Six impenetrable particles of unequal masses

Point particles of masses 2, 3, 6, 2, 1 and 6 keep that order in a hard box of length 1. H = −Σ(1/mᵢ)∂ᵢ², and ψ vanishes at every contact, so this is a billiard in a 6-simplex. Bound its ground energy E, in units of π².

Bounds are rounded outwards (lower ones down, upper ones up). Percentages come from the printed bounds.

Equal masses m are free fermions with E = 91/m, and adding mass lowers E, so 91/6 ≤ E ≤ 91.

Let s₀, …, s₆ be the gaps. Their product φ is positive, and its local energy Hφ/φ, whose minimum is a lower bound (Barta), is 1/(s₀s₁) + 2/(3s₁s₂) + 1/(3s₂s₃) + 1/(s₃s₄) + 2/(s₄s₅) + 1/(3s₅s₆). Apply AM–GM with the weights (7, 5, 3, 6, 8, 4)/33. The resulting monomial is least at s = (7, 12, 8, 9, 14, 12, 4)/66, so π²E ≥ 8×33³/(4⁴·7⁷·8¹⁶·9⁹·12³⁰·14²¹·15⁵·18³·24⁴)^(1/33), or E ≥ 22.07.

Dropping the kinetic energy of every (k + 1)-th particle turns it into a wall that may stand anywhere. A block between walls costs e/length², and by Hölder the blocks together cost at least (Σ∛e)³. Unequal blocks are triangles and tetrahedra, certified by finite elements. Their e and all cube roots are rounded down.

k | frozen particles | blocks' masses and e | cost
1 | 1, 3, 5 | (3) 1/3; (2) 1/2; (6) 1/6 | (0.693 + 0.793 + 0.550)³ ≥ 8.439
1 | 2, 4, 6 | (2) 1/2; (6) 1/6; (1) 1 | (0.793 + 0.550 + 1)³ ≥ 12.86
2 | 1, 4 | (3, 6) 1.214; (1, 6) 2.475 | (1.066 + 1.352)³ ≥ 14.13
2 | 2, 5 | (2) 1/2; (6, 2) 1.555; (6) 1/6 | (0.793 + 1.158 + 0.550)³ ≥ 15.64
2 | 3, 6 | (2, 3) 2.062; (2, 1) 3.643 | (1.272 + 1.538)³ ≥ 22.18
3 | 1, 5 | (3, 6, 2) 4.622; (6) 1/6 | (1.665 + 0.550)³ ≥ 10.86
3 | 2, 6 | (2) 1/2; (6, 2, 1) 6.832 | (0.793 + 1.897)³ ≥ 19.46
3 | 3 | (2, 3) 2.062; (2, 1, 6) 6.729 | (1.272 + 1.887)³ ≥ 31.52
3 | 4 | (2, 3, 6) 4.415; (1, 6) 2.475 | (1.640 + 1.352)³ ≥ 26.78

Each particle moves in k of its k + 1 rows, so E ≥ 8.439 + 12.86 ≥ 21.29, E ≥ (14.13 + 15.64 + 22.18)/2 ≥ 25.97 and E ≥ (10.86 + 19.46 + 31.52 + 26.78)/3 ≥ 29.54. From above, try Πsᵃ, with a power a for each gap.

gap | adjacent Σ1/m | a | Σ(1/m)/(2a − 1) | mean s
s₀ | 1/2 | 5/4 | 1/3 | 3.5/27 = 0.130
s₁ | 1/2 + 1/3 = 5/6 | 3/2 | 5/12 | 4/27 = 0.148
s₂ | 1/3 + 1/6 = 1/2 | 5/4 | 1/3 | 3.5/27 = 0.130
s₃ | 1/6 + 1/2 = 2/3 | 3/2 | 1/3 | 4/27 = 0.148
s₄ | 1/2 + 1 = 3/2 | 7/4 | 3/5 | 4.5/27 = 0.167
s₅ | 1 + 1/6 = 7/6 | 7/4 | 7/15 | 4.5/27 = 0.167
s₆ | 1/6 | 1 | 1/6 | 3/27 = 0.111

With Σ(2a + 1) = 27 and the fourth column's sum, Dirichlet's integral gives π²E ≤ 26×25×(53/20)/4. A polynomial factor improves on it:

degree | terms | E ≤ | excess over 31.52 | time
0 | 1 | 43.64 | 38% | 5 ms
1 | 7 | 42.70 | 35% | 6 ms
2 | 28 | 39.48 | 25% | 7 ms
3 | 84 | 38.71 | 23% | 10 ms

So 31.52 ≤ E ≤ 38.71, where the lower bound is the cost of freezing particle 3, since each row is a bound by itself. The last trial state has the mean gaps (0.126, 0.151, 0.129, 0.144, 0.185, 0.172, 0.093).